A wire with two sharp bends

A hard-walled strip of width 1 has mitred corners. Its centre line comes from infinity, turns 120° left at A, runs 2, turns 120° right at B, and goes on for ever. Bound the eigenvalues λₙ of −∇² below the continuum's edge π².

Bounds are rounded outwards (lower ones down, upper ones up). Gaps and binding energies come from the printed numbers.

Let the two leads start 1/4 beyond the first and last inner corners. Cut each lead off. A hard wall at the cut raises the levels. A Robin wall with the coefficient κ = √(t − ε), where t is that lead's threshold, can only lower any level that lies below the energy ε. With ε at the edge, finite elements (Lehmann–Goerisch from below, Ritz from above) bracket the count:

lead kept, in widths | Robin levels ≥ | hard levels ≤ | count | time
0 | 6.967, 8.319, 14.67 | 7.932, 9.880 | 1 to 2 | 0.6 s
1/2 | 7.276, 8.632, 12.04 | 7.468, 9.097, 15.81 | 2 | 0.3 s
3/2 | 7.357, 8.786, 10.51 | 7.374, 8.847, 12.17 | 2 | 0.3 s

Putting ε at each level gives the lower bounds below, and trial tails that decay at the rate κ give the upper ones. Binding is the edge minus the upper bound.

n | κ | lower | upper | binding/edge | gap/binding
1 | 1.581 | 7.3598 | 7.3672 | 25.4% | 0.30%
2 | 1.025 | 8.8136 | 8.8166 | 10.7% | 0.28%

So exactly two levels lie below the edge. By the same method, a lone bend has its lowest level in [7.9131, 7.9186] at 120°. So by the upper bounds λ₁ binds 1.28 times as strongly as the sharpest bend alone. The table gives the trial probabilities (uncertified).

n | AB | both ends
1 | 54.2% | 45.8%
2 | 30.1% | 69.9%